Raising a lower bound for paired electrons, a few operators at a time: 6 electrons in 5 orbitals of carbonyl sulfide with its O–C bond stretched to 1.75 Å

Carbonyl sulfide (COS, SMILES O=C=S), with its O–C bond stretched from 1.15 to 1.75 Å. It lies along z. Bond lengths in Å: C–S 1.54. We keep 6 electrons in 5 localized RHF/6-31G orbitals, and freeze the other 24. Filled in the mean field: 1 = σ(O–C), 2 = πx(C–S), 3 = πy(C–S). Empty: 4 = πx*(C–S), 5 = πy*(C–S).

We keep only the states in which every orbital is empty or holds a pair (seniority zero), so that each orbital is a pseudospin. Let b_p remove the pair from orbital p, and n_p = b_p†b_p. Operators on different orbitals commute, b_p b_p = 0 and b_p b_p† = 1 − n_p. Then H = Σ ε_p n_p + Σ_(p<q) [V_pq n_p n_q + K_pq (b_p†b_q + b_q†b_p)], where ε is the energy of a pair, V the repulsion of two pairs and K the exchange integral. It is defined by these rounded values, in millihartree, and any others are zero.
ε1 = −4436, ε2 = −4120, ε3 = −4120, ε4 = −3889, ε5 = −3889
V12 = 1180, V13 = 1180, V14 = 1713, V15 = 1713, V23 = 1497, V24 = 1340, V25 = 1426, V34 = 1426, V35 = 1340, V45 = 1724
K12 = 18, K13 = 18, K14 = 59, K15 = 59, K23 = 19, K24 = 106, K25 = 11, K34 = 11, K35 = 106, K45 = 21

E₀ is the lowest energy of this H for 3 pairs. Leaving out states can only raise the energy, so a lower bound for this H is not one for the whole active space. ⟨H⟩ is linear in the moments, the expectation values of normal-ordered products. As H is real, we can take the state to be real, so that a product and its adjoint have the same moment. Minimizing ⟨H⟩ over all values of the moments that meet a chosen set of necessary conditions is a semidefinite program, and gives a lower bound (the moment or sum-of-squares hierarchy, or bootstrap).

The conditions that we impose are:
- Products of occupations have the moments of some probability distribution over determinants with 3 pairs. Any other moment has the box bounds ±0.5.
- The square O†O has ⟨O†O⟩ ≥ 0 for every real combination O of the operators in a chosen basis, so that their moment matrix ⟨A†B⟩ is positive semidefinite. The basis can hold products of b, b† and n on up to two orbitals. The matrix has a block for each change in the number of pairs: b (with nb), b† (with nb†), b†b (with 1, n and nn), bb and b†b†. A moment enters the program when it first appears in H or in a condition, so a larger basis can bring new unknowns. So we test a candidate on the known part of its matrix, leaving out the operators whose products with it are new moments.

This H is small enough to diagonalize, so we do that first. To make a trial state, we take the main kets of the exact lowest state, and optimize and round their amplitudes. This trial state, which we don't normalize, gives an upper bound. Its kets list the orbitals that hold a pair.
ψ = 100|1 2 3⟩ − 15|1 3 4⟩ − 15|1 2 5⟩ − 6|2 3 4⟩ − 6|2 3 5⟩ + 2|1 4 5⟩ + |2 4 5⟩ + |3 4 5⟩
Its energy is U ≈ −8856.822, and its correlation energy, counted from its first ket, is 38. The orbitals hold 1.99, 1.96, 1.96, 0.05 and 0.05 electrons, each rounded separately. By the gap we mean U minus the lower bound, and by a gain or loss a rise or fall of the lower bound. We also use E₀ to judge our progress and decide when to stop.

We start with these operators in the basis:
Block b†: b1†, b2†, b3†, b4†, b5†
The bound is then −8876.54.

At each step we look for single operators or small groups that would rule out the current minimizer, and shortlist them, mainly by cheap estimates that use ψ. We try each candidate by solving again, and keep the one that raises the bound most per operator. Those that we show or work through are picked afterwards: the winner, and a sample that favours large gains and violations. Choices are made before rounding, and ties or very near ties are broken arbitrarily. Gains, losses and computed bounds follow from the rounded gaps, so a very small gain or loss shows as zero. Moments, matrix entries, weights and other diagnostics are each rounded from unrounded values, so they can disagree in the last digits, or show as zero when small. Numbers are computed in floating point unless they are called proved. Proved bounds are rounded outwards, and the windows between them come from the printed numbers, as do percentages. By the minimizer we mean the optimal moments, taken near their analytic centre if they aren't unique.

The dual solution is a certificate: it writes ⟨H⟩ as the bound plus nonnegative terms, such as weighted squares. A term's slack is its value in ψ, so the slacks add up to the gap and show where the bound, or ψ, falls short. In a tight certificate, an operator's square can therefore have a large weight only if the operator nearly annihilates ψ. A certificate's split into squares isn't unique, so squares that we quote in different places can come from different splits.

Step 1. The gap is 19.72. We try 22 candidates, and show 10.
(a) The minimizer has ⟨b4†b5⟩ = −0.5 (0.00 in ψ; coefficient 42 in ⟨H⟩, counting every term with this moment), ⟨n4⟩ = 0.03, ⟨n5⟩ = 0.03, ⟨n3n5⟩ = 0.03, ⟨n4n5⟩ = 0.00 and ⟨b3†b5⟩ = −0.16. For O = b5†b4 + 0.3 b3†b5 + 0.5,
⟨O†O⟩ = [⟨n4⟩ − ⟨n4n5⟩] + 0.09[⟨n5⟩ − ⟨n3n5⟩] + 0.25 + ⟨b4†b5⟩ + 0.3⟨b3†b5⟩ = 0.03 + 0.00 + 0.25 − 0.50 − 0.05 = −0.27, against 0.24 in ψ.
Adding the constant, b3†b5 and b5†b4 would constrain ⟨b4†b5⟩, whose box-bound term has slack 14.2. They gain 15.05.
(b) For O = n4b5† + 0.4 b4†,
⟨O†O⟩ = [⟨n4⟩ − ⟨n4n5⟩] + 0.16[1 − ⟨n4⟩] + 0.8⟨b4†b5⟩ = 0.03 + 0.16 − 0.40 = −0.21, against 0.18 in ψ.
Adding n4b5† would bring in the new moments ⟨n4b1†b5⟩, ⟨n4b2†b5⟩ and ⟨n4b3†b5⟩, and constrain ⟨b4†b5⟩, whose box-bound term has slack 14.2. It gains 9.29.
(c) For O = n5b4† + 0.4 b5†,
⟨O†O⟩ = [⟨n5⟩ − ⟨n4n5⟩] + 0.16[1 − ⟨n5⟩] + 0.8⟨b4†b5⟩ = 0.03 + 0.16 − 0.40 = −0.21, against 0.18 in ψ.
Adding n5b4† would bring in the new moments ⟨n5b1†b4⟩, ⟨n5b2†b4⟩ and ⟨n5b3†b4⟩, and constrain ⟨b4†b5⟩, whose box-bound term has slack 14.2. It gains 9.29.
Gains from other candidates: the constant, b2†b4 and b4†b5 → 15.05; the constant, n4 and b4†b5 → 13.30; n4 and b4†b5 → 13.30; b5†b4 and n5 → 13.30; b4 and b5 → 13.18; n4b2† → 1.45; n4b5† and n5b4† → 13.42.
We keep n4b5†.

If a square averages to −v at the minimizer, forcing it up to zero should raise the bound by about kv²/2, where k is its stiffness. A new operator often gains more than that, since it allows other squares too. One extra solve gives the stiffness of every square: 1/k = gᵀ(∇²Φ)⁻¹g, where g is the gradient of that average with respect to the independent moments, and Φ = −μ Σ log det is the interior-point solver's barrier, summed over the blocks and scalar inequalities, at the central path's point with μ = gap/200. These estimates can be a poor guide, so we leave them out at steps where box bounds account for much of the gap, and out of a step's table, or its set of worked examples, if that has an estimate far above the gap.

Step 2. The gap is 10.43. We try 22 candidates, and show 10.
(a) The minimizer has ⟨n3n4⟩ = 0.007 (0.025 in ψ), ⟨b3†b5⟩ = −0.181 (−0.146 in ψ; coefficient 212 in ⟨H⟩), ⟨n4⟩ = 0.041 (0.025 in ψ), ⟨n3⟩ = 0.966, ⟨n5⟩ = 0.03 and ⟨n4b3†b5⟩ = 0.00. For O = b3† − 0.6 n4b3† + 0.2 b5†,
⟨O†O⟩ = [1 − ⟨n3⟩] + 0.36[⟨n4⟩ − ⟨n3n4⟩] + 0.04[1 − ⟨n5⟩] − 1.2[⟨n4⟩ − ⟨n3n4⟩] + 0.4⟨b3†b5⟩ − 0.24⟨n4b3†b5⟩ = 0.034 + 0.012 + 0.039 − 0.041 − 0.072 + 0.000 = −0.028, against 0.0029 in ψ.
Adding n4b3† would bring in the new moments ⟨n4b1†b3⟩ and ⟨n4b2†b3⟩, and give the enlarged matrix the lowest eigenvalue −0.020, whose eigenvector's square has stiffness 28000, which suggests a gain of 5.6. It gains 4.55.
(b) The minimizer has ⟨b4†b5⟩ = −0.18 (0.00 in ψ; coefficient 42 in ⟨H⟩) and ⟨n4n5⟩ = 0.01. For O = b4†b5 + 0.9 n4,
⟨O†O⟩ = [⟨n5⟩ − ⟨n4n5⟩] + 0.81⟨n4⟩ + 1.8⟨b4†b5⟩ = 0.02 + 0.03 − 0.32 = −0.27, against 0.051 in ψ.
Adding n4 and b4†b5 would give eigenvalue −0.15 and stiffness 730, so we expect 8.2. They gain 4.01.
(c) For O = b4 + b5,
⟨O†O⟩ = ⟨n4⟩ + ⟨n5⟩ + 2⟨b4†b5⟩ = 0.04 + 0.03 − 0.36 = −0.29, against 0.058 in ψ.
Adding b4 and b5 would give eigenvalue −0.15 and stiffness 720, so we expect 8.1. They gain 3.89.
Gains from other candidates: b5†b4 and n5 → 4.01; n2b1† → 0.22; n4b1† → 0.53; n3b5† → 0.27; n5b3† → 3.85; n5b4† → 4.13; b3†b4† and b4†b5† → 4.55.
We keep n4b3†.

Step 3. The gap is 5.88. We try 22 candidates, and show 9.
Terms with most slack, taking at most one from each block: the square of n4b5† + 0.44 b2† + 0.37 n4b3† + 0.28 b1† + … with weight 104 has 4.7.
(a) The minimizer has ⟨n4b2†b5⟩ = 0.024 (−0.001 in ψ; coefficient 0 in ⟨H⟩), ⟨n4⟩ = 0.03, ⟨n5⟩ = 0.028, ⟨n2n4⟩ = 0.000 and ⟨n2n5⟩ = 0.020. For O = b2†b5 − 0.9 n2n4 − 0.4 n4,
⟨O†O⟩ = [⟨n5⟩ − ⟨n2n5⟩] + 0.81⟨n2n4⟩ + 0.16⟨n4⟩ − 2.6⟨n4b2†b5⟩ + 0.72⟨n2n4⟩ = 0.008 + 0.000 + 0.005 − 0.062 + 0.000 = −0.049, against 0.011 in ψ.
Adding b2†b5, n4 and n2n4 would give eigenvalue −0.025 and stiffness 4600, so we expect 1.4. They gain 0.88.
(b) The minimizer has ⟨b4†b5⟩ = −0.14 (0.00 in ψ; coefficient 42 in ⟨H⟩) and ⟨n4n5⟩ = 0.01. For O = n4b5† + n5b4†,
⟨O†O⟩ = [⟨n4⟩ − ⟨n4n5⟩] + [⟨n5⟩ − ⟨n4n5⟩] + 2⟨b4†b5⟩ = 0.02 + 0.02 − 0.28 = −0.24, against 0.056 in ψ.
Adding n5b4† would bring in the new moments ⟨n5b1†b4⟩, ⟨n5b2†b4⟩ and ⟨n5b3†b4⟩, and give eigenvalue −0.14 and stiffness 360, so we expect 3.5. It gains 2.12.
(c) For O = b4 + b5,
⟨O†O⟩ = ⟨n4⟩ + ⟨n5⟩ + 2⟨b4†b5⟩ = 0.03 + 0.03 − 0.28 = −0.22, against 0.058 in ψ.
Adding b4 and b5 would give eigenvalue −0.11 and stiffness 490, so we expect 3.0. They gain 1.66.
Gains from other candidates: b2†b5, b4†b2 and n4 → 2.68; n4 and b4†b5 → 1.71; b5†b4 and n5 → 2.10; n2b5† → 0.89; n5b2† → 0.77; b2b4 and b4b5 → 1.83.
We keep n5b4†. The new certificate has n5b4† in the square of n4b5† + 0.16 n5b4†, with weight 85, and its cross terms with n5b4† supply 28 of the coefficient 42 of ⟨b4†b5⟩ in ⟨H⟩.

Step 4. The gap is 3.76. We try 22 candidates, and show 11.
Terms with most slack: the square of n4b5† + 0.36 n4b3† + 0.23 b1† + 0.16 b2† + … with weight 95 has 2.3; 142⟨n2n3n5⟩ has 0.5.
(a) The minimizer has ⟨n5⟩ = 0.048 (0.025 in ψ), ⟨b2†b4⟩ = −0.166 (−0.146 in ψ; coefficient 212 in ⟨H⟩), ⟨n2⟩ = 0.972, ⟨n4⟩ = 0.01, ⟨n2n5⟩ = 0.021 and ⟨n5b2†b4⟩ = −0.006. For O = b2† − 0.6 n5b2† + 0.2 b4†,
⟨O†O⟩ = [1 − ⟨n2⟩] + 0.36[⟨n5⟩ − ⟨n2n5⟩] + 0.04[1 − ⟨n4⟩] − 1.2[⟨n5⟩ − ⟨n2n5⟩] + 0.4⟨b2†b4⟩ − 0.24⟨n5b2†b4⟩ = 0.028 + 0.010 + 0.040 − 0.032 − 0.066 + 0.001 = −0.019, against 0.0029 in ψ.
Adding n5b2† would bring in the new moments ⟨n5b1†b2⟩, ⟨n5b2†b3⟩ and ⟨n4n5b2†b3⟩, and give eigenvalue −0.016 and stiffness 27000, so we expect 3.5. It gains 2.28.
(b) The minimizer has ⟨n2⟩ = 0.9721 (0.978 in ψ), ⟨b1†b2⟩ = 0.0118 (0.0087 in ψ; coefficient 36 in ⟨H⟩) and ⟨n1n2⟩ = 0.9721. For O = n2b1† − 0.4 b2†,
⟨O†O⟩ = [⟨n2⟩ − ⟨n1n2⟩] + 0.16[1 − ⟨n2⟩] − 0.8⟨b1†b2⟩ = 0.0000 + 0.0045 − 0.0094 = −0.0049, against 0.0034 in ψ.
Adding n2b1† would bring in 6 new moments, and give eigenvalue −0.0058 and stiffness 40000, so we expect 0.67. It gains 0.33.
Gains from other candidates: b4†b2 and n4 → 0.84; b4†b2, n4 and n4n5 → 1.62; b5†b1, b5†b4 and n5 → 0.43; b5†b2 and b5†b4 → 1.65; b2, b4 and n5b4 → 1.61; n4b2† → 0.88; b1†b4† and b4†b5† → 0.53; b1†b5† and b4†b5† → 0.29; b2†b5† and b4†b5† → 2.28.
We keep n5b2†.

Step 5. The gap is 1.478. We try 22 candidates, and show 8.
Terms with most slack: the square of n5b2† + n4b3† + 0.84 n4b5† + 0.84 n5b4† + … with weight 31 has 0.90; 799⟨n1n4n5⟩ has 0.30.
(a) The minimizer has ⟨n4b2†b5⟩ = 0.0047 (−0.001 in ψ; coefficient 0 in ⟨H⟩), ⟨n2⟩ = 0.9772, ⟨n4⟩ = 0.0261, ⟨n5⟩ = 0.0261, ⟨n2n4⟩ = 0.0033, ⟨n2n5⟩ = 0.0250, ⟨n4n5⟩ = 0.0023 and ⟨n2n4n5⟩ = 0.0011. For O = n5b2† − 0.6 n4b5† + 0.5 b5† − 0.5 n2b5†,
⟨O†O⟩ = [⟨n5⟩ − ⟨n2n5⟩] + 0.36[⟨n4⟩ − ⟨n4n5⟩] + 0.25[1 − ⟨n5⟩] + 0.25[⟨n2⟩ − ⟨n2n5⟩] − 1.2⟨n4b2†b5⟩ − 0.6[⟨n4⟩ − ⟨n4n5⟩] + 0.6[⟨n2n4⟩ − ⟨n2n4n5⟩] − 0.5[⟨n2⟩ − ⟨n2n5⟩] = 0.4912 (diagonal) − 0.4947 (cross terms) = −0.0035, against 0.0026 in ψ.
Adding n2b5† would bring in 4 new moments, and give eigenvalue −0.0021 and stiffness 67000, so we expect 0.15. It gains 0.217.
(b) The minimizer has ⟨b4†b5⟩ = −0.024 (0.003 in ψ; coefficient 42 in ⟨H⟩), ⟨n3⟩ = 0.98, ⟨b3†b4⟩ = −0.009 and ⟨b3†b5⟩ = −0.148. For O = b5 + 0.7 b4 + 0.2 b3,
⟨O†O⟩ = ⟨n5⟩ + 0.49⟨n4⟩ + 0.04⟨n3⟩ + 1.4⟨b4†b5⟩ + 0.4⟨b3†b5⟩ + 0.28⟨b3†b4⟩ = 0.0261 + 0.0128 + 0.0392 − 0.0336 − 0.0592 − 0.0025 = −0.0172, against 0.023 in ψ.
Adding b3, b4 and b5 would give eigenvalue −0.013 and stiffness 12000, so we expect 1.0. They gain 0.365.
Gains from other candidates: b3†b4 and n3n5 → 0.162; b4†b1, n4 and b4†b5 → 0.143; b4†b2, n4 and b4†b5 → 0.395; b4†b3, n4 and b4†b5 → 0.410; b5†b3, b5†b4 and n5 → 0.395; n3b4† → 0.217.
We keep n2b5†. To see why n2b5† and b5† go together, note that n2b5†|1 2 3⟩ = b5†|1 2 3⟩. So this ket of ψ is annihilated by n2b5† − b5†. Its square averages to 0.021 in ψ, against 1.0 for n2b5† alone. The new certificate has n2b5† in the square of n5b2† + 0.37 b5† − 0.37 n4b5† − 0.36 n2b5†, with weight 135.

Step 6. The gap is 1.261. We try 22 candidates, and show 11.
(a) The minimizer has ⟨b4†b5⟩ = −0.020 (0.003 in ψ; coefficient 42 in ⟨H⟩), ⟨n3⟩ = 0.98, ⟨n4⟩ = 0.028, ⟨n5⟩ = 0.023, ⟨n3n4⟩ = 0.03, ⟨n4n5⟩ = 0.002, ⟨b3†b4⟩ = −0.009, ⟨b3†b5⟩ = −0.147 and ⟨n4b3†b5⟩ = −0.005. For O = b4†b5 + 0.5 n4 + 0.2 b4†b3,
⟨O†O⟩ = [⟨n5⟩ − ⟨n4n5⟩] + 0.25⟨n4⟩ + 0.04[⟨n3⟩ − ⟨n3n4⟩] + ⟨b4†b5⟩ + 0.4[⟨b3†b5⟩ − ⟨n4b3†b5⟩] + 0.2⟨b3†b4⟩ = 0.0210 + 0.0070 + 0.0380 − 0.0200 − 0.0568 − 0.0018 = −0.0126, against 0.016 in ψ.
Adding b4†b3, n4 and b4†b5 would give eigenvalue −0.011 and stiffness 6500, so we expect 0.39. They gain 0.224.
(b) The minimizer has ⟨n3n4⟩ = 0.0269 (0.0249 in ψ) and ⟨n2n4⟩ = 0.0060 (0.0035 in ψ). For A = b3†, B = n2b3†, C = n4b3† and D = n4b5†,
⟨A†A⟩ = 1 − ⟨n3⟩ = 0.0225
⟨A†B⟩ = ⟨n2⟩ − ⟨n2n3⟩ = 0.02249, ⟨B†B⟩ = ⟨n2⟩ − ⟨n2n3⟩ = 0.0225
⟨A†C⟩ = ⟨n4⟩ − ⟨n3n4⟩ = 0.00117, ⟨B†C⟩ = ⟨n2n4⟩ − ⟨n2n3n4⟩ = 0.00117, ⟨C†C⟩ = ⟨n4⟩ − ⟨n3n4⟩ = 0.0012
⟨A†D⟩ = ⟨n4b3†b5⟩ = −0.0051, ⟨B†D⟩ = ⟨n2n4b3†b5⟩ = −0.0009, ⟨C†D⟩ = ⟨n4b3†b5⟩ = −0.0051, ⟨D†D⟩ = ⟨n4⟩ − ⟨n4n5⟩ = 0.026
So O = A − B + 0.9C + 0.3D has ⟨O†O⟩ = −0.0019, against 0.00012 in ψ.
Adding n2b3† would bring in the new moments ⟨n2b1†b3⟩, ⟨n2b3†b4⟩ and ⟨n2n5b3†b4⟩, and give eigenvalue −0.00079 and stiffness 350000, so we expect 0.11. It gains 0.248.
Gains from other candidates: the constant, b2†b4 and b2†b5 → 0.186; b5†b3, b5†b4 and n5 → 0.209; b3, b4 and b5 → 0.190; n2b1† → 0.068; n4b1† → 0.087; n2b4† → 0.134; n3b4† → 0.124; b1†b4† and b3†b4† → 0.087; b2†b4†, b2†b5† and b4†b5† → 0.230.
We keep n2b3†. The new certificate has n2b3† in the square of n2b3† − 0.72 b3† + 0.08 n5b2† + 0.08 n2b5† + …, with weight 1351.

Step 7. The gap is 1.013. We try 23 candidates, and show 8.
Terms with most slack: the square of n5b2† + 0.37 n5b4† + 0.28 n2b3† + 0.25 n4b5† + … with weight 187 has 0.60.
The off-diagonal moments that lower the minimizer's energy most, relative to ψ, are ⟨b4†b5⟩ = −0.021 (0.003 in ψ; coefficient 42 in ⟨H⟩), ⟨b2†b5⟩ = −0.011 (−0.001 in ψ; coefficient 22 in ⟨H⟩) and ⟨b3†b4⟩ = −0.011 (−0.001 in ψ; coefficient 22 in ⟨H⟩).
add | lowest eigenvector of the enlarged matrix | eigenvalue −v | eigenvector's square in ψ | k | kv²/2 | gain
1, b2†b4, b2†b5 | 0.7 b2†b5 + 0.7 b2†b4 + 0.1 | −0.012 | 0.0004 | 2900 | 0.21 | 0.203
b4†b3, n4, b4†b5 | 0.9 b4†b5 + 0.5 n4 + 0.1 b4†b3 | −0.012 | 0.011 | 7100 | 0.51 | 0.243
b3, b5, n2b4 | 0.8 b5 + 0.6 n2b4 + 0.1 b3 | −0.0077 | 0.0068 | 16000 | 0.47 | 0.191
n4b1† | 0.8 b1† − 0.5 n4b1† + 0.05 b5† + … | −0.0021 | 0.00001 | 110000 | 0.24 | 0.071
n2b4† | 0.6 b4† − 0.6 n2b4† + 0.4 n4b5† + 0.4 n5b4† + … | −0.0046 | 0.0095 | 5000 | 0.053 | 0.147
n3b4† | 0.7 n4b3† − 0.5 n5b4† + 0.4 b4† − 0.4 n3b4† + … | −0.0015 | 0.0015 | 160000 | 0.18 | 0.133
b2b3, b2b4, b2b5 | 0.8 b2b5 + 0.6 b2b4 + 0.1 b2b3 | −0.0082 | 0.0067 | 15000 | 0.50 | 0.203
b2†b4†, b2†b5†, b4†b5† | 0.7 b2†b4† + 0.7 b2†b5† + 0.1 b4†b5† | −0.013 | <0.0001 | 3000 | 0.25 | 0.249
We keep n2b4†. Note that n2b4†|1 2 3⟩ = b4†|1 2 3⟩. So this ket of ψ is annihilated by n2b4† − b4†. Its square averages to 0 in ψ, against 1.0 for n2b4† alone. The new certificate has n2b4† in the square of n2b4† − b4† + 0.64 n5b2† + 0.21 b3† + …, with weight 161.

Step 8. The gap is 0.866. We try 22 candidates, and show 11.
(a) The minimizer has ⟨n2b4†b5⟩ = −0.011 (0.003 in ψ; coefficient 0 in ⟨H⟩), ⟨n5⟩ = 0.023, ⟨n2n3⟩ = 0.96, ⟨n2n4⟩ = 0.006, ⟨n2b3†b4⟩ = −0.011 and ⟨n2b3†b5⟩ = −0.143. For O = b5 + 0.8 n2b4 + 0.2 n2b3,
⟨O†O⟩ = ⟨n5⟩ + 0.64⟨n2n4⟩ + 0.04⟨n2n3⟩ + 1.6⟨n2b4†b5⟩ + 0.4⟨n2b3†b5⟩ + 0.32⟨n2b3†b4⟩ = 0.0230 + 0.0038 + 0.0384 − 0.0176 − 0.0572 − 0.0035 = −0.0131, against 0.014 in ψ.
Adding b5, n2b3 and n2b4 would give eigenvalue −0.0093 and stiffness 25000, so we expect 1.1, except that a gain can't exceed the gap. They gain 0.254.
(b) The minimizer has ⟨n5b3†b4⟩ = 0.0023 (−0.0006 in ψ; coefficient 0 in ⟨H⟩) and ⟨n3n5⟩ = 0.0009 (0.0035 in ψ). For A = n4b3†, B = n5b4†, C = b4† and D = n3b4†,
⟨A†A⟩ = ⟨n4⟩ − ⟨n3n4⟩ = 0.0005
⟨A†B⟩ = ⟨n5b3†b4⟩ = 0.0023, ⟨B†B⟩ = ⟨n5⟩ − ⟨n4n5⟩ = 0.0216
⟨A†C⟩ = ⟨b3†b4⟩ = −0.0111, ⟨B†C⟩ = ⟨n5⟩ − ⟨n4n5⟩ = 0.0216, ⟨C†C⟩ = 1 − ⟨n4⟩ = 0.9728
⟨A†D⟩ = ⟨b3†b4⟩ = −0.0111, ⟨B†D⟩ = ⟨n3n5⟩ − ⟨n3n4n5⟩ = 0.0003, ⟨C†D⟩ = ⟨n3⟩ − ⟨n3n4⟩ = 0.9514, ⟨D†D⟩ = ⟨n3⟩ − ⟨n3n4⟩ = 0.9514
So O = A − 0.7B + 0.6C − 0.6D has ⟨O†O⟩ = −0.0023, against 0.0032 in ψ.
Adding n3b4† would bring in 5 new moments, and give eigenvalue −0.0012 and stiffness 120000, so we expect 0.086. It gains 0.093.
Gains from other candidates: b4†b3, b4†b5 and n2n4 → 0.269; b3, b5 and n2b4 → 0.253; b3, n2b4 and n2b5 → 0.264; n2b3, n2b4 and n2b5 → 0.272; n4b1† → 0.089; n5b1† → 0.058; n4b2† → 0.002; b2b3, b2b4 and b2b5 → 0.272; b1†b4† and b3†b4† → 0.089.
We keep n3b4†. The new certificate has n3b4† in the square of n2b3† + 0.84 n4b3† − 0.82 b3† − 0.2 n3b4† + …, with weight 186.

Step 9. The gap is 0.773. We try 22 candidates, and show 8.
(a) The minimizer has ⟨n5⟩ = 0.0236 (0.0254 in ψ) and ⟨n2n3n5⟩ = 0.0010 (0.0034 in ψ). For A = b2†, B = n3b2†, C = n5b2† and D = n5b4†,
⟨A†A⟩ = 1 − ⟨n2⟩ = 0.0213
⟨A†B⟩ = ⟨n3⟩ − ⟨n2n3⟩ = 0.02122, ⟨B†B⟩ = ⟨n3⟩ − ⟨n2n3⟩ = 0.0212
⟨A†C⟩ = ⟨n5⟩ − ⟨n2n5⟩ = 0.00110, ⟨B†C⟩ = ⟨n3n5⟩ − ⟨n2n3n5⟩ = 0.00097, ⟨C†C⟩ = ⟨n5⟩ − ⟨n2n5⟩ = 0.0011
⟨A†D⟩ = ⟨n5b2†b4⟩ = −0.0045, ⟨B†D⟩ = ⟨n3n5b2†b4⟩ = −0.0002, ⟨C†D⟩ = ⟨n5b2†b4⟩ = −0.0045, ⟨D†D⟩ = ⟨n5⟩ − ⟨n4n5⟩ = 0.023
So O = A − B + 0.8C + 0.3D has ⟨O†O⟩ = −0.0017, against 0.00017 in ψ.
Adding n3b2† would bring in the new moments ⟨n3b1†b2⟩, ⟨n3b2†b5⟩ and ⟨n3n4b2†b5⟩, and give eigenvalue −0.00072 and stiffness 300000, so we expect 0.078. It gains 0.115.
(b) The minimizer has ⟨b4†b5⟩ = −0.012 (0.003 in ψ; coefficient 42 in ⟨H⟩). For A = b3†b4†, B = b3†b5† and C = b4†b5†,
⟨A†A⟩ = 1 − ⟨n3⟩ − ⟨n4⟩ + ⟨n3n4⟩ = 0.021
⟨A†B⟩ = ⟨b4†b5⟩ − ⟨n3b4†b5⟩ = −0.009, ⟨B†B⟩ = 1 − ⟨n3⟩ − ⟨n5⟩ + ⟨n3n5⟩ = 0
⟨A†C⟩ = ⟨b3†b5⟩ − ⟨n4b3†b5⟩ = −0.142, ⟨B†C⟩ = ⟨b3†b4⟩ − ⟨n5b3†b4⟩ = −0.014, ⟨C†C⟩ = 1 − ⟨n4⟩ − ⟨n5⟩ + ⟨n4n5⟩ = 0.95
So O = A + B + 0.2C has ⟨O†O⟩ = −0.021, against 0.0024 in ψ.
Adding b3†b4†, b3†b5† and b4†b5† would give eigenvalue −0.011 and stiffness 3600, so we expect 0.22. They gain 0.181.
Gains from other candidates: n3, b3†b4 and b3†b5 → 0.163; b4†b3, b4†b5 and n2n4 → 0.176; n2b3, n2b4 and n2b5 → 0.179; n2b1† → 0.021; n3b5† → 0.103; b2b3, b2b4 and b2b5 → 0.179.
We keep n3b2†. Note that n3b2†|1 3 4⟩ = n3b4†|1 2 3⟩. These kets have amplitudes −15 and 100 in ψ, so they cancel in n3b2† + 0.15 n3b4†. Its square averages to less than 0.00001 in ψ, against 0.021 for n3b2† alone. The new certificate has n3b2† in the square of n3b2† − 0.59 b2† + 0.13 n3b4† − 0.11 n5b2† + …, with weight 975.

Step 10. The gap is 0.658. We try 22 candidates, and show 7.
Terms with most slack: the square of b1† + 0.74 n4b3† + 0.68 n2b5† + 0.67 n2b3† + … with weight 49 has 0.35.
add | eigenvector | −v | in ψ | k | kv²/2 | gain
1, b3†b4, b3†b5 | 0.7 b3†b4 + 0.7 b3†b5 + 0.1 | −0.011 | 0.0005 | 3900 | 0.24 | 0.182
b4†b1, b4†b5, n2n4 | 0.9 n2n4 + 0.5 b4†b5 + 0.08 b4†b1 | −0.0054 | 0.0051 | 23000 | 0.34 | 0.113
b1, b5, n2b4 | 0.9 n2b4 + 0.5 b5 + 0.08 b1 | −0.0053 | 0.0052 | 23000 | 0.32 | 0.108
n2b1, n2b4, n2b5 | 0.9 n2b4 + 0.5 n2b5 + 0.08 n2b1 | −0.0054 | 0.0051 | 23000 | 0.34 | 0.112
n3b5† | 0.7 n3b5† − 0.4 n4b5† − 0.4 n2b5† − 0.3 b5† + … | −0.0043 | 0.0061 | 6000 | 0.055 | 0.112
b1b2, b2b4, b2b5 | 0.9 b2b4 + 0.5 b2b5 + 0.08 b1b2 | −0.0054 | 0.0051 | 23000 | 0.34 | 0.112
b3†b4†, b3†b5†, b4†b5† | 0.7 b3†b5† + 0.7 b3†b4† + 0.1 b4†b5† | −0.011 | 0.0001 | 3800 | 0.23 | 0.213
We keep n3b5†. Note that n3b5†|1 2 3⟩ = b5†|1 2 3⟩. So this ket of ψ is annihilated by n3b5† − b5†. Its square averages to 0 in ψ, against 1.0 for n3b5† alone. The new certificate has n3b5† in the square of b5† − 0.9 n3b5† − 0.31 n4b3† − 0.24 b2† + …, with weight 217.

Step 11. The gap is 0.546. We try 22 candidates, and show 6.
add | eigenvector | −v | in ψ | k | kv²/2 | gain
n3, b3†b4, b3†b5 | 0.7 b3†b5 + 0.7 b3†b4 + 0.1 n3 | −0.0039 | 0.00022 | 13000 | 0.10 | 0.084
b4†b3, b4†b5, n2n4 | 0.7 n2n4 + 0.7 b4†b5 + 0.1 b4†b3 | −0.0039 | 0.0068 | 13000 | 0.10 | 0.076
b1, n2b4, n3b5 | 0.7 n2b4 + 0.7 n3b5 + 0.08 b1 | −0.0062 | 0.00007 | 59000 | 1.1 | 0.172
n5b3† | 0.8 n5b3† + 0.3 b3† + 0.3 n4b3† + 0.3 n2b3† + … | −0.00014 | 0.00026 | 91000 | 0.001 | 0.001
b2†b3†, b2†b4†, b3†b4† | 0.7 b2†b3† − 0.7 b2†b4† + 0.1 b3†b4† | −0.00046 | 0.000054 | 940000 | 0.10 | 0.101
b2†b4†, b2†b5†, b4†b5† | 0.7 b2†b4† + 0.7 b2†b5† + 0.1 b4†b5† | −0.0042 | 0.00005 | 15000 | 0.13 | 0.101
We keep b1, n2b4 and n3b5. Note that n2b4|2 3 4⟩ = b1|1 2 3⟩. These kets have amplitudes −6 and 100 in ψ, so they cancel in n2b4 + 0.06 b1. Its square averages to 0.000079 in ψ, against 0.0035 for n2b4 alone. The new certificate has b1 in the square of n2b4 + n3b5 + 0.11 b1, with weight 14.

Step 12. The gap is 0.374. We try 25 candidates, and show 6.
Slack in each block or other part of the certificate, leaving out any that rounds to zero: b 0.002, b† 0.372.
Terms with most slack: the square of n2b3† − n3b2† − 0.55 n5b2† + 0.55 n4b3† + … with weight 99 has 0.12.
Off the diagonal, the energy is lowered most by ⟨b2†b5⟩ = −0.014 (−0.001 in ψ; coefficient 22 in ⟨H⟩), ⟨b3†b4⟩ = −0.014 (−0.001 in ψ; coefficient 22 in ⟨H⟩) and ⟨b4†b5⟩ = −0.002 (0.003 in ψ; coefficient 42 in ⟨H⟩).
add | eigenvector | −v | in ψ | k | kv²/2 | gain
n2, b2†b4, b2†b5 | 0.7 b2†b4 + 0.7 b2†b5 + 0.1 n2 | −0.0042 | 0.00023 | 13000 | 0.11 | 0.095
b3, b5 | 0.7 n2b4 + 0.7 b5 + 0.1 b3 + 0.08 b1 + … | −0.0043 | 0.00023 | 12000 | 0.11 | 0.099
b4, n3b2 | 0.7 n3b5 + 0.7 b4 + 0.1 n3b2 + 0.08 b1 + … | −0.0042 | 0.00040 | 12000 | 0.11 | 0.093
b4, n3b2, n3b4 | 0.7 n3b5 + 0.5 n3b4 + 0.5 b4 + 0.1 n3b2 + … | −0.0061 | 0.00049 | 6100 | 0.11 | 0.102
n2b3, n2b5 | 0.7 n2b4 + 0.7 n2b5 + 0.1 n2b3 + 0.08 b1 + … | −0.0044 | 0.00035 | 12000 | 0.12 | 0.101
n2b5 | 0.8 n2b4 + 0.5 n3b5 + 0.1 n2b5 + 0.08 b1 | −0.00020 | 0.00033 | 310000 | 0.006 | 0.004
We keep n2b3 and n2b5.

Step 13. The gap is 0.273. We try 23 candidates, and show 9.
Slack by part: determinants 0.001, b 0.014, b† 0.258.
add | eigenvector | −v | in ψ | k | kv²/2 | gain
n2, b2†b4, b2†b5 | 0.7 b2†b4 + 0.7 b2†b5 + 0.1 n2 | −0.0044 | 0.00023 | 15000 | 0.15 | 0.106
b2, b4 | 0.7 n3b5 + 0.7 b4 + 0.1 b2 + 0.08 b1 + … | −0.0044 | 0.00025 | 16000 | 0.15 | 0.114
b2, n3b4 | 0.7 n3b5 + 0.7 n3b4 + 0.1 b2 + 0.07 b1 + … | −0.0041 | 0.00052 | 16000 | 0.13 | 0.109
b4, n3b2 | 0.7 n3b5 + 0.7 b4 + 0.1 n3b2 + 0.08 b1 + … | −0.0043 | 0.00042 | 16000 | 0.15 | 0.110
n2b1 | 0.7 n2b4 + 0.7 n2b5 + 0.1 n2b3 + 0.08 n2b1 | −0.00013 | 0.00014 | 1500000 | 0.013 | 0.006
n3b2, n3b4 | 0.7 n3b5 + 0.7 n3b4 + 0.1 n3b2 + 0.07 b1 + … | −0.0043 | 0.00031 | 16000 | 0.15 | 0.117
n3b1† | 0.8 n3b1† + 0.5 b1† + 0.05 n3b4† + 0.04 n3b5† + … | −0.00016 | 0.00011 | 490000 | 0.006 | 0.008
n4b2† | 0.8 n4b2† + 0.3 b2† + 0.3 n5b2† + 0.3 n3b2† + … | −0.00032 | 0.00027 | 170000 | 0.009 | 0.005
b2†b4†, b2†b5†, b4†b5† | 0.7 b2†b5† + 0.7 b2†b4† + 0.1 b4†b5† | −0.0044 | 0.00005 | 17000 | 0.16 | 0.109
We keep n3b2 and n3b4.

With 17 operators added, the bound is −8856.978 and the gap is 0.156. We stop here, because little is left to gain in this way.

Gains from completing one block: b†b → 0.042; b → 0.042; b† → 0.041; bb → 0.011; b†b† → 0.001.
Putting every allowed operator into the basis would leave a gap of 0.114.

To see which of the first 12 choices still matter, we take each out of the final basis in turn:
operators | gain when added | loss if removed now
n4b5† | 9.29 | 0.044
n4b3† | 4.55 | 0.044
n5b4† | 2.12 | 0.044
n5b2† | 2.28 | 0.044
n2b5† | 0.217 | 0.024
n2b3† | 0.248 | 0.091
n2b4† | 0.147 | 0.038
n3b4† | 0.093 | 0.024
n3b2† | 0.115 | 0.091
n3b5† | 0.112 | 0.038
b1, n2b4, n3b5 | 0.172 | 0.390
n2b3, n2b5 | 0.101 | 0.117

The sum-of-squares certificate for the conditions that we chose, rounded to rational numbers and verified in exact arithmetic, proves E₀ ≥ −8856.978. These are some of its main squares:
weight | operator | slack
1770 | n2b3† + 0.8 n3b2† − 0.63 b3† − 0.4 b2† + … | 0.017
831 | b2† − 0.65 n3b2† − 0.65 n5b2† − 0.5 b3† + … | 0.004
770 | b1† + 0.07 b4† + 0.07 b5† + 0.04 b3† + … | 0.048
416 | n4b3† + 0.57 n5b2† − 0.5 b3† − 0.31 n3b2† + … | 0.017
256 | b4† − 0.9 b5† − 0.59 n5b4† − 0.57 n3b4† + … | 0.005
241 | n3b2† − 0.64 b3† − 0.23 b5† + 0.1 n4b5† + … | 0.040

With the trial state, we have proved −8856.978 ≤ E₀ ≤ −8856.821, a window of 0.157, or 0.41% of ψ's correlation energy. Our earlier diagonalization gave E₀ ≈ −8856.936, so the lower bound is off by 0.042 and the upper by 0.115.